Which types of cubic operator raise the lower bound

Example 1: the radical cation of hydrogen isocyanide, in 6-31G

CHN⁺, the radical cation of hydrogen isocyanide (SMILES [C-]#[NH+]). Its nuclei are fixed at these points, in Å:
C 0 0 0.72
N 0 0 −0.41
H 0 0 −1.451
We keep 9 electrons in 18 localized ROHF/6-31G orbitals of the doublet, and freeze 4 core electrons. Filled in Hartree–Fock: 1 = σ(C–N), 2 = πx(C–N), 3 = πy(C–N), 4 = σ(N–H). Half filled: 5 = sp(C). Empty: 6 = σ*(C–N), 7 = πx*(C–N), 8 = πy*(C–N), 9 = σ*(N–H). Outer (empty, and beyond the valence shells): 10–13 = s, px, py, pz on C; 14–17 = s, px, py, pz on N; 18 = s on H.

H is the Hamiltonian in these orbitals, defined by its integrals rounded to doubles, and E₀ is its lowest doublet energy, in this finite basis and not the continuum. Energies are in millihartree, measured from the Hartree–Fock energy, rounded to −92.40718 hartree. Hartree–Fock means the solution that our iterations reach, which need not be the lowest. Bounds are proved, rounding errors included, and other numbers are only computed. The bounds are rounded outwards, and the windows between them come from the printed numbers, as do percentages. A solve can stop short of its optimum, usually by under 0.1 millihartree, so two solves of the same program can differ slightly.

A lower bound L comes from a semidefinite program that writes H − L as a sum of squares, plus terms that vanish at this electron number and spin. The P, Q and G conditions supply the squares O†O in which O is a sum of terms a_p a_q (P), of terms a†_p a†_q (Q), or of terms a†_p a_q and a constant (G). The T2′ condition supplies (C + u)†(C + u) + (C + v)(C + v)†, whose three-body parts cancel. Here C is a sum of cubic terms a†_p a_q a_r, and u and v are sums of single annihilators. We take the state with S_z = S, and use the terms of T2′ that change S_z by ½. The dual program minimizes the energy over one- and two-electron density matrices that give the vanishing terms a zero mean and no allowed square a negative one. No real state need have these relaxed density matrices. A square's mean is a quadratic form in its coefficients, so each condition says that this form's matrix has no negative eigenvalue. To write it, we normal-order the terms with respect to Hartree–Fock, and count distinct products of spin-orbital operators as orthonormal.

An upper bound comes from a trial state, for which we try two or more choices of orbitals and starting point, suggested by a rough solve with T2′, and keep the most promising. Apart from the bound, we compute the state's second-order perturbation correction, from a random sample of its terms if there are too many to sum.

A selected-CI trial state of about 400,000 determinants in natural orbitals gives E₀ ≤ −210.6, and second-order perturbation theory would lower its energy by 0.02. P, Q and G give E₀ ≥ −247.1, so the window between the bounds is 36.5 wide.

The whole T2′ matrix has rows for 18³ = 5832 index triples pqr. It gives E₀ ≥ −212.1, a window of 1.5. We now build it up by type, with u and v ranging over all orbitals. We sort the orbitals into classes: c = 2, 3, 7, 8 (most correlated, with an occupation in the trial state more than 0.06 from Hartree–Fock's); f = 1, 4 (other filled); h = 5 (half filled); e = 6, 9–18 (other empty). A pattern such as e†ce stands for the terms a†_p a_q a_r with p in e, one of q and r in c and the other in e, and ∗ is any orbital. Each round tries adding each of several patterns, and keeps the one that gains most per new triple. We stop after 11 rounds, or sooner if we have 94% of the whole matrix's gain or fewer than three candidates.

Before trying a change, we find the lowest and the fifth-lowest eigenvalue of the enlarged T2′ matrix at the present relaxed density matrices, in thousandths. A negative eigenvalue is a violation, and any above −0.05 is shown as 0.

We consider the patterns with at most one ∗. A round's candidates are those that hold under 45% of all triples and would add something, counting as one any that would add the same triples. If that makes 20 or more, we cut them down to those that would add at least 10% to our triples, or at least 2% of all triples. If there are more than twelve candidates, we make a quick estimate of the lowest eigenvalue with each, and try the seven with the lowest ratio of that to (new triples)^0.6, and four others at random.

Round 1. We try 11 of the 65 candidates.
pattern | new triples | lowest eigenvalue | fifth
c†cc | 64 | −8.2 | −5.5
c†cf | 64 | −2.8 | 0
c†ch | 32 | −11.1 | −5.3
c†hh | 4 | −3.4 | 0
f†hh | 2 | −4.2 | 0
h†cc | 16 | −12.5 | −0.6
h†c∗ | 128 | −12.6 | −1.9
e†ch | 88 | 0 | 0
e†he | 242 | 0 | 0
∗†ff | 72 | 0 | 0
∗†hh | 18 | −4.2 | 0
Gains (here and below, from the unrounded bounds), largest first: c†cc 0.83, c†ch 0.79, h†c∗ 0.42, h†cc 0.39, ∗†hh 0.11, f†hh 0.07, c†hh 0.06, c†cf 0.04, e†ch 0.00, e†he 0.00, ∗†ff 0.00.
We add f†hh, which makes 2 triples and gives E₀ ≥ −247.1, a window of 36.5.

Round 2, with f†hh. We try 11 of the 64 candidates.
pattern | new triples | lowest eigenvalue | fifth
c†cc | 64 | −8.1 | −5.6
c†ch | 32 | −11.1 | −5.3
c†hh | 4 | −2.5 | 0
c†h∗ | 140 | −11.3 | −6.6
f†cf | 32 | −1.0 | 0
f†e∗ | 550 | −3.1 | −1.5
h†cc | 16 | −12.5 | −0.8
h†c∗ | 128 | −12.7 | −1.1
e†fe | 484 | −2.0 | −0.3
∗†cc | 288 | −15.2 | −6.5
∗†ch | 144 | −11.3 | −5.5
Gains, largest first: ∗†cc 1.6, c†h∗ 0.89, ∗†ch 0.87, c†ch 0.81, c†cc 0.81, f†e∗ 0.44, h†c∗ 0.38, h†cc 0.35, e†fe 0.30, c†hh 0.04, f†cf 0.00.
We add c†ch, which makes 34 triples and gives E₀ ≥ −246.3, a window of 35.7.

Round 3, with f†hh and c†ch. We try 11 of the 62 candidates.
pattern | new triples | lowest eigenvalue | fifth
c†cc | 64 | −6.1 | −2.8
c†cf | 64 | −3.5 | −1.6
f†cc | 32 | −6.5 | −1.5
f†cf | 32 | −0.6 | 0
f†ce | 176 | −0.1 | 0
f†c∗ | 256 | −7.6 | −2.7
f†fh | 8 | −2.3 | −0.2
h†cc | 16 | −2.2 | −0.7
h†h∗ | 35 | −0.6 | 0
e†ch | 88 | −0.4 | −0.2
∗†cc | 288 | −9.2 | −5.5
Gains, largest first: ∗†cc 1.5, f†c∗ 0.70, c†cc 0.45, c†cf 0.45, f†cc 0.42, h†cc 0.16, e†ch 0.06, f†fh 0.05, h†h∗ 0.01, f†cf 0.00, f†ce 0.00.
We add f†cc, which makes 66 triples and gives E₀ ≥ −245.8, a window of 35.2.

Round 4, with f†hh, c†ch and f†cc. We try 11 of the 58 candidates.
pattern | new triples | lowest eigenvalue | fifth
c†cc | 64 | −5.5 | −2.2
c†cf | 64 | −3.4 | −2.3
c†ce | 352 | −3.5 | −1.9
f†ff | 8 | −2.6 | −0.5
f†fh | 8 | −3.5 | −0.9
f†he | 44 | −1.0 | −0.5
f†h∗ | 68 | −4.2 | −1.7
h†cc | 16 | −2.6 | −0.6
e†ch | 88 | −1.0 | −0.4
∗†cc | 256 | −5.8 | −4.4
∗†fh | 72 | −4.0 | −1.5
Gains, largest first: ∗†cc 1.1, c†ce 0.79, c†cf 0.73, c†cc 0.39, ∗†fh 0.37, f†h∗ 0.35, h†cc 0.29, f†fh 0.24, f†ff 0.11, e†ch 0.09, f†he 0.07.
We add f†fh, which makes 74 triples and gives E₀ ≥ −245.6, a window of 35.0.

Round 5, with f†hh, c†ch, f†cc and f†fh. We try 11 of the 57 candidates.
pattern | new triples | lowest eigenvalue | fifth
c†cc | 64 | −5.7 | −2.0
c†cf | 64 | −3.2 | −2.5
c†ff | 16 | −0.5 | −0.1
c†fh | 16 | −0.5 | −0.1
f†ff | 8 | −2.4 | −0.4
f†fe | 88 | −3.3 | −1.6
h†cc | 16 | −2.6 | −0.6
h†fe | 44 | −0.9 | −0.5
e†cc | 176 | −3.5 | −2.2
∗†cc | 256 | −6.0 | −4.4
∗†ff | 72 | −2.7 | −0.5
Gains, largest first: ∗†cc 1.2, c†cf 0.73, f†fe 0.72, e†cc 0.64, c†cc 0.37, h†cc 0.34, ∗†ff 0.18, f†ff 0.11, h†fe 0.09, c†ff 0.02, c†fh 0.02.
We add h†cc, which makes 90 triples and gives E₀ ≥ −245.3, a window of 34.7.

Round 6, with f†hh, c†ch, f†cc, f†fh and h†cc. We try 11 of the 54 candidates.
pattern | new triples | lowest eigenvalue | fifth
c†cc | 64 | −4.0 | −0.8
c†cf | 64 | −2.9 | −2.6
c†c∗ | 480 | −6.7 | −4.5
f†cf | 32 | −0.4 | −0.1
f†fe | 88 | −3.3 | −1.6
f†f∗ | 128 | −3.9 | −2.6
f†ee | 242 | −2.2 | −0.3
h†fe | 44 | −1.8 | −0.3
h†h∗ | 35 | −1.0 | −0.2
∗†cc | 240 | −4.4 | −3.5
∗†ff | 72 | −2.9 | −1.1
Gains, largest first: c†c∗ 3.1, f†f∗ 0.87, ∗†cc 0.82, f†fe 0.76, c†cf 0.75, h†fe 0.26, c†cc 0.22, ∗†ff 0.19, f†ee 0.13, h†h∗ 0.11, f†cf 0.00.
We add c†cf, which makes 154 triples and gives E₀ ≥ −244.5, a window of 33.9.

Round 7, with f†hh, c†ch, f†cc, f†fh, h†cc and c†cf. We try 11 of the 52 candidates.
pattern | new triples | lowest eigenvalue | fifth
c†cc | 64 | −3.0 | −0.4
c†fh | 16 | 0 | 0
f†fe | 88 | −3.8 | −2.8
f†f∗ | 128 | −4.0 | −3.2
h†ce | 88 | −0.5 | −0.1
h†fe | 44 | −2.3 | −0.6
h†f∗ | 68 | −2.4 | −1.4
e†ff | 44 | −3.4 | −0.2
e†fe | 484 | −4.9 | −2.5
∗†ch | 112 | −0.8 | −0.3
∗†ff | 72 | −3.9 | −2.3
Gains, largest first: e†fe 3.3, f†f∗ 2.0, f†fe 1.9, ∗†ff 1.6, e†ff 1.1, h†f∗ 0.64, h†fe 0.43, ∗†ch 0.22, c†cc 0.12, h†ce 0.07, c†fh 0.00.
We add e†ff, which makes 198 triples and gives E₀ ≥ −243.4, a window of 32.8.

Round 8, with f†hh, c†ch, f†cc, f†fh, h†cc, c†cf and e†ff. We try 11 of the 46 candidates.
pattern | new triples | lowest eigenvalue | fifth
c†cc | 64 | −3.7 | −0.9
c†ce | 352 | −4.5 | −2.6
c†h∗ | 108 | −1.0 | −0.3
f†fe | 88 | −4.1 | −3.6
f†f∗ | 128 | −4.1 | −3.7
h†fe | 44 | −2.3 | −0.7
h†f∗ | 68 | −2.4 | −1.3
e†cc | 176 | −3.5 | −2.0
e†cf | 176 | −2.2 | −0.7
∗†ff | 28 | −2.2 | −0.8
∗†ee | 2178 | −5.3 | −2.2
Gains, largest first: ∗†ee 3.4, c†ce 2.3, f†f∗ 2.2, f†fe 2.0, e†cc 1.6, e†cf 1.3, h†f∗ 0.83, h†fe 0.49, ∗†ff 0.42, c†h∗ 0.21, c†cc 0.17.
We add f†fe, which makes 286 triples and gives E₀ ≥ −241.3, a window of 30.7.

Round 9, with f†hh, c†ch, f†cc, f†fh, h†cc, c†cf, e†ff and f†fe. We try 11 of the 43 candidates.
pattern | new triples | lowest eigenvalue | fifth
c†cc | 64 | −3.8 | −0.7
c†c∗ | 416 | −4.2 | −3.0
c†h∗ | 108 | −0.9 | −0.4
c†ee | 484 | −1.0 | −0.2
f†ce | 176 | −1.4 | −0.3
h†fe | 44 | −1.6 | −0.5
h†f∗ | 68 | −1.7 | −0.9
h†h∗ | 35 | −1.2 | −0.5
e†fh | 44 | −1.1 | −0.5
e†f∗ | 704 | −3.8 | −2.4
∗†cc | 240 | −3.9 | −2.5
Gains, largest first: e†f∗ 5.0, c†c∗ 2.5, ∗†cc 2.1, h†f∗ 0.77, e†fh 0.54, h†h∗ 0.51, h†fe 0.40, f†ce 0.33, c†h∗ 0.23, c†ee 0.23, c†cc 0.18.
We add h†h∗, which makes 321 triples and gives E₀ ≥ −240.8, a window of 30.2.

Round 10, with f†hh, c†ch, f†cc, f†fh, h†cc, c†cf, e†ff, f†fe and h†h∗. We try 11 of the 41 candidates.
pattern | new triples | lowest eigenvalue | fifth
c†cc | 64 | −3.5 | −2.7
c†fe | 176 | −0.8 | −0.3
f†c∗ | 224 | −1.5 | −0.3
f†he | 44 | −1.3 | −0.5
h†fe | 44 | −1.6 | −0.6
h†f∗ | 64 | −1.7 | −0.8
e†cc | 176 | −2.5 | −1.7
e†fh | 44 | −1.2 | −0.5
∗†cc | 240 | −3.6 | −3.2
∗†cf | 224 | −1.8 | −0.7
∗†ch | 104 | −1.1 | −0.4
Gains, largest first: ∗†cc 2.3, e†cc 1.9, ∗†cf 1.5, h†f∗ 0.73, e†fh 0.58, h†fe 0.51, f†he 0.49, ∗†ch 0.43, f†c∗ 0.37, c†fe 0.35, c†cc 0.28.
We add e†fh, which makes 365 triples and gives E₀ ≥ −240.3, a window of 29.7.

Round 11, with f†hh, c†ch, f†cc, f†fh, h†cc, c†cf, e†ff, f†fe, h†h∗ and e†fh. We try 11 of the 39 candidates.
pattern | new triples | lowest eigenvalue | fifth
c†cc | 64 | −3.3 | −2.6
c†e∗ | 1100 | −5.4 | −3.0
f†he | 44 | −1.3 | −0.5
f†h∗ | 60 | −1.3 | −0.5
h†fe | 44 | −1.5 | −0.6
h†f∗ | 64 | −1.6 | −0.8
h†e∗ | 253 | −2.1 | −1.1
e†cc | 176 | −2.8 | −1.6
e†f∗ | 660 | −3.6 | −2.1
e†ee | 1331 | −2.4 | −1.4
∗†cc | 240 | −3.5 | −3.1
Gains, largest first: c†e∗ 5.5, e†f∗ 5.1, e†ee 3.3, ∗†cc 2.6, e†cc 2.1, h†e∗ 0.92, h†f∗ 0.75, h†fe 0.51, f†he 0.43, f†h∗ 0.43, c†cc 0.29.
We add e†cc, which makes 541 triples and gives E₀ ≥ −238.2, a window of 27.6.

So 9.3% of the triples gain 8.9 of the possible 35.0, or 25%.

Example 2: the radical cation of hydrogen isocyanide with its C–N bond stretched to 1.45 Å, in 3-21G

The definitions and methods carry over from above, with every symbol now referring to this example.

CHN⁺, the radical cation of hydrogen isocyanide (SMILES [C-]#[NH+]), with its C–N bond stretched from 1.13 to 1.45 Å. Its nuclei are fixed at these points, in Å:
C 0 0 0.903
N 0 0 −0.547
H 0 0 −1.588
We keep 9 electrons in 18 localized ROHF/3-21G orbitals of the doublet, and freeze 4 core electrons. Filled in Hartree–Fock: 1 = σ(C–N), 2 = πx(C–N), 3 = πy(C–N), 4 = σ(N–H). Half filled: 5 = sp(C). Empty: 6 = σ*(C–N), 7 = πx*(C–N), 8 = πy*(C–N), 9 = σ*(N–H). Outer (empty, and beyond the valence shells): 10–13 = s, px, py, pz on C; 14–17 = s, px, py, pz on N; 18 = s on H.

Energies are in millihartree, measured from the Hartree–Fock energy, rounded to −91.76347 hartree.

A selected-CI trial state of about 2 million determinants in natural orbitals gives E₀ ≤ −291.1, and second-order perturbation theory would lower its energy by less than 0.01. P, Q and G give E₀ ≥ −365.0, so the window between the bounds is 73.9 wide.

The whole T2′ matrix has rows for 18³ = 5832 index triples pqr. It gives E₀ ≥ −299.6, a window of 8.5. We now build it up by type, with u and v ranging over all orbitals. We sort the orbitals into classes: f = 1–4 (filled); h = 5 (half filled); e = 6–9 (empty valence); o = 10–18 (outer). A pattern such as o†fo stands for the terms a†_p a_q a_r with p in o, one of q and r in f and the other in o, and ∗ is any orbital.

We consider the patterns with at most one ∗.

Round 1. We try 11 of the 66 candidates.
pattern | new triples | lowest eigenvalue | fifth
f†fe | 128 | −5.6 | −2.2
f†h∗ | 140 | −0.6 | 0
f†e∗ | 512 | −14.5 | −8.3
h†f∗ | 128 | −5.0 | 0
h†o∗ | 243 | 0 | 0
e†ff | 64 | −4.5 | 0
e†fe | 128 | −17.6 | −13.8
e†f∗ | 512 | −20.8 | −15.0
e†eo | 288 | 0 | 0
e†e∗ | 512 | −17.7 | −15.1
∗†fe | 576 | −24.4 | −16.6
Gains (here and below, from the unrounded bounds), largest first: ∗†fe 7.2, f†e∗ 5.8, e†f∗ 4.4, e†e∗ 2.5, e†fe 1.5, f†fe 0.47, h†f∗ 0.28, e†ff 0.11, f†h∗ 0.01, h†o∗ 0.01, e†eo 0.01.
We add ∗†fe, which makes 576 triples and gives E₀ ≥ −357.8, a window of 66.7.

Round 2, with ∗†fe. We try 11 of the 46 candidates.
pattern | new triples | lowest eigenvalue | fifth
f†ff | 64 | −15.2 | −5.1
f†fo | 288 | −1.3 | −0.5
f†h∗ | 140 | −23.7 | −6.2
f†ee | 64 | −10.1 | −6.1
e†ff | 64 | −19.3 | −4.3
e†fo | 288 | −2.3 | −1.3
e†f∗ | 384 | −24.0 | −5.6
e†eo | 288 | −1.2 | −0.5
o†ff | 144 | −1.7 | −1.4
∗†ff | 288 | −25.7 | −13.0
∗†he | 144 | −24.0 | −4.7
Gains, largest first: ∗†ff 13.0, e†f∗ 5.8, ∗†he 5.7, f†h∗ 4.8, f†ff 3.3, f†ee 3.2, e†ff 2.5, e†fo 1.5, o†ff 1.5, f†fo 0.77, e†eo 0.70.
We add f†ff, which makes 640 triples and gives E₀ ≥ −354.5, a window of 63.4.

Round 3, with ∗†fe and f†ff. We try 11 of the 45 candidates.
pattern | new triples | lowest eigenvalue | fifth
f†h∗ | 140 | −24.5 | −5.7
f†ee | 64 | −11.9 | −4.8
f†eo | 288 | −1.9 | −0.9
h†e∗ | 96 | −9.5 | −3.7
e†ff | 64 | −17.5 | −4.8
e†f∗ | 384 | −22.3 | −9.1
e†ee | 64 | −4.5 | −3.7
o†fh | 72 | −0.5 | −0.4
∗†ff | 224 | −20.3 | −8.4
∗†he | 144 | −22.3 | −7.0
∗†eo | 1296 | −3.3 | −2.0
Gains, largest first: ∗†ff 9.8, e†f∗ 7.1, ∗†he 5.8, f†h∗ 4.9, f†ee 3.6, ∗†eo 3.5, h†e∗ 3.4, e†ff 3.0, e†ee 2.0, f†eo 1.3, o†fh 0.25.
We add f†ee, which makes 704 triples and gives E₀ ≥ −350.9, a window of 59.8.

Round 4, with ∗†fe, f†ff and f†ee. We try 11 of the 42 candidates.
pattern | new triples | lowest eigenvalue | fifth
f†h∗ | 140 | −23.8 | −7.9
f†e∗ | 320 | −15.5 | −5.3
h†e∗ | 96 | −9.2 | −5.1
e†f∗ | 384 | −15.2 | −4.3
e†o∗ | 972 | −4.4 | −2.4
o†ff | 144 | −1.8 | −1.5
o†h∗ | 315 | −1.2 | −0.8
∗†ff | 224 | −13.8 | −5.8
∗†fh | 144 | −10.8 | −6.5
∗†he | 144 | −22.8 | −7.2
∗†eo | 1296 | −5.4 | −3.5
Gains, largest first: ∗†ff 9.3, e†f∗ 6.8, ∗†he 6.4, f†h∗ 5.8, f†e∗ 5.4, ∗†fh 5.4, ∗†eo 5.4, e†o∗ 4.6, h†e∗ 3.9, o†ff 1.7, o†h∗ 1.4.
We add ∗†he, which makes 848 triples and gives E₀ ≥ −344.6, a window of 53.5.

Round 5, with ∗†fe, f†ff, f†ee and ∗†he. We try 11 of the 33 candidates.
pattern | new triples | lowest eigenvalue | fifth
f†h∗ | 108 | −8.6 | −4.1
h†f∗ | 96 | −5.5 | −2.8
h†e∗ | 88 | −10.5 | −1.4
e†f∗ | 384 | −20.4 | −6.9
e†o∗ | 972 | −4.5 | −3.2
o†oo | 729 | −1.0 | −0.7
∗†ff | 224 | −18.6 | −5.8
∗†fh | 144 | −7.3 | −6.1
∗†ho | 324 | −3.0 | −1.4
∗†ee | 224 | −9.6 | −3.4
∗†oo | 1458 | −2.9 | −1.9
Gains, largest first: ∗†ff 11.7, e†f∗ 9.8, ∗†fh 6.4, e†o∗ 5.9, ∗†ee 5.2, ∗†oo 4.0, h†f∗ 3.4, f†h∗ 3.2, h†e∗ 3.2, ∗†ho 2.2, o†oo 1.1.
We add ∗†ff, which makes 1072 triples and gives E₀ ≥ −332.8, a window of 41.7.

Round 6, with ∗†fe, f†ff, f†ee, ∗†he and ∗†ff. We try 11 of the 29 candidates.
pattern | new triples | lowest eigenvalue | fifth
f†f∗ | 320 | −5.7 | −3.3
f†h∗ | 108 | −6.1 | −3.8
e†f∗ | 320 | −7.4 | −3.2
e†h∗ | 108 | −8.5 | −2.5
e†e∗ | 352 | −4.5 | −3.5
o†fo | 648 | −3.5 | −2.7
o†ee | 144 | −4.4 | −1.2
o†e∗ | 792 | −4.5 | −1.8
∗†fh | 144 | −9.4 | −9.0
∗†ee | 224 | −9.7 | −4.4
∗†oo | 1458 | −2.1 | −1.5
Gains, largest first: ∗†fh 13.1, o†fo 7.5, e†f∗ 7.4, e†h∗ 6.6, ∗†ee 6.5, o†e∗ 4.8, e†e∗ 3.9, ∗†oo 3.8, f†f∗ 3.7, f†h∗ 3.5, o†ee 2.4.
We add ∗†fh, which makes 1216 triples and gives E₀ ≥ −319.7, a window of 28.6.

Round 7, with ∗†fe, f†ff, f†ee, ∗†he, ∗†ff and ∗†fh. We try 11 of the 23 candidates.
pattern | new triples | lowest eigenvalue | fifth
f†eo | 288 | −1.8 | −1.1
f†oo | 324 | −1.3 | −0.7
f†o∗ | 972 | −4.0 | −2.6
e†e∗ | 352 | −4.1 | −2.7
o†ho | 162 | −1.5 | −0.5
o†h∗ | 171 | −1.8 | −0.6
o†ee | 144 | −2.0 | −1.3
o†eo | 648 | −1.2 | −1.0
∗†ho | 324 | −1.6 | −1.1
∗†ee | 224 | −6.6 | −3.6
∗†oo | 1458 | −1.6 | −1.1
Gains, largest first: ∗†ee 5.6, f†o∗ 5.1, ∗†oo 3.2, e†e∗ 3.1, o†ee 2.9, ∗†ho 2.8, o†h∗ 2.3, f†eo 2.0, o†eo 2.0, o†ho 1.6, f†oo 1.4.
We add ∗†ee, which makes 1440 triples and gives E₀ ≥ −314.1, a window of 23.0.

Round 8, with ∗†fe, f†ff, f†ee, ∗†he, ∗†ff, ∗†fh and ∗†ee. We try 11 of the 19 candidates.
pattern | new triples | lowest eigenvalue | fifth
f†eo | 288 | −1.6 | −0.9
f†o∗ | 972 | −3.6 | −2.1
e†fo | 288 | −1.4 | −1.2
e†oo | 324 | −0.2 | −0.1
o†fo | 648 | −2.6 | −2.0
o†ho | 162 | −1.3 | −0.5
o†h∗ | 171 | −1.6 | −0.5
o†oo | 729 | −0.5 | −0.3
∗†fo | 1296 | −3.2 | −2.7
∗†ho | 324 | −1.6 | −1.0
∗†oo | 1458 | −1.4 | −0.8
Gains, largest first: ∗†fo 7.1, f†o∗ 5.1, o†fo 4.7, e†fo 2.7, ∗†ho 2.6, ∗†oo 2.3, f†eo 2.2, o†h∗ 2.0, o†ho 1.4, o†oo 0.79, e†oo 0.40.
We add o†h∗, which makes 1611 triples and gives E₀ ≥ −312.1, a window of 21.0.

Round 9, with ∗†fe, f†ff, f†ee, ∗†he, ∗†ff, ∗†fh, ∗†ee and o†h∗. We try 11 of the 17 candidates.
pattern | new triples | lowest eigenvalue | fifth
f†fo | 288 | −0.3 | −0.3
f†eo | 288 | −1.5 | −0.9
f†oo | 324 | −1.1 | −0.4
f†o∗ | 972 | −3.4 | −1.9
e†fo | 288 | −1.4 | −1.0
e†eo | 288 | −0.6 | −0.4
o†fo | 648 | −2.6 | −1.9
o†eo | 648 | −1.7 | −0.9
o†o∗ | 2025 | −2.8 | −2.2
∗†fo | 1296 | −3.0 | −2.7
∗†eo | 1296 | −2.6 | −2.1
Gains, largest first: ∗†fo 6.5, o†o∗ 6.0, ∗†eo 4.9, f†o∗ 4.6, o†fo 4.3, e†fo 2.5, f†eo 2.0, o†eo 1.8, f†oo 1.1, e†eo 0.83, f†fo 0.76.
We add e†fo, which makes 1899 triples and gives E₀ ≥ −309.6, a window of 18.5.

Round 10, with ∗†fe, f†ff, f†ee, ∗†he, ∗†ff, ∗†fh, ∗†ee, o†h∗ and e†fo. We try 11 of the 16 candidates.
pattern | new triples | lowest eigenvalue | fifth
f†eo | 288 | −0.9 | −0.2
f†oo | 324 | −0.7 | −0.2
f†o∗ | 972 | −2.1 | −0.9
h†o∗ | 243 | −0.9 | −0.2
e†eo | 288 | −0.5 | −0.3
e†oo | 324 | −0.2 | −0.1
o†fo | 648 | −2.5 | −1.7
o†eo | 648 | −1.5 | −0.8
∗†fo | 1008 | −2.5 | −1.9
∗†ho | 162 | −0.7 | −0.2
∗†oo | 1458 | −0.8 | −0.5
Gains, largest first: ∗†fo 4.0, o†fo 3.4, f†o∗ 3.3, o†eo 1.4, ∗†oo 1.4, f†eo 1.2, h†o∗ 0.85, ∗†ho 0.84, f†oo 0.83, e†eo 0.79, e†oo 0.22.
We add o†fo, which makes 2547 triples and gives E₀ ≥ −306.2, a window of 15.1.

Round 11, with ∗†fe, f†ff, f†ee, ∗†he, ∗†ff, ∗†fh, ∗†ee, o†h∗, e†fo and o†fo. We try 11 of the 15 candidates.
pattern | new triples | lowest eigenvalue | fifth
f†eo | 288 | −0.8 | −0.1
f†o∗ | 972 | −1.4 | −0.4
e†eo | 288 | −0.4 | −0.2
e†oo | 324 | 0 | 0
e†o∗ | 684 | −0.7 | −0.3
o†eo | 648 | −0.5 | −0.4
o†oo | 729 | −0.2 | −0.2
o†o∗ | 1377 | −0.6 | −0.5
∗†ho | 162 | −0.6 | −0.2
∗†eo | 1296 | −1.6 | −0.9
∗†oo | 1458 | −0.3 | −0.3
Gains, largest first: ∗†eo 3.0, f†o∗ 2.0, o†o∗ 1.4, e†o∗ 1.2, o†eo 1.2, f†eo 1.0, ∗†oo 0.70, ∗†ho 0.69, e†eo 0.67, o†oo 0.32, e†oo 0.14.
We add ∗†ho, which makes 2709 triples and gives E₀ ≥ −305.5, a window of 14.4.

So 46% of the triples gain 59.5 of the possible 65.4, or 91%.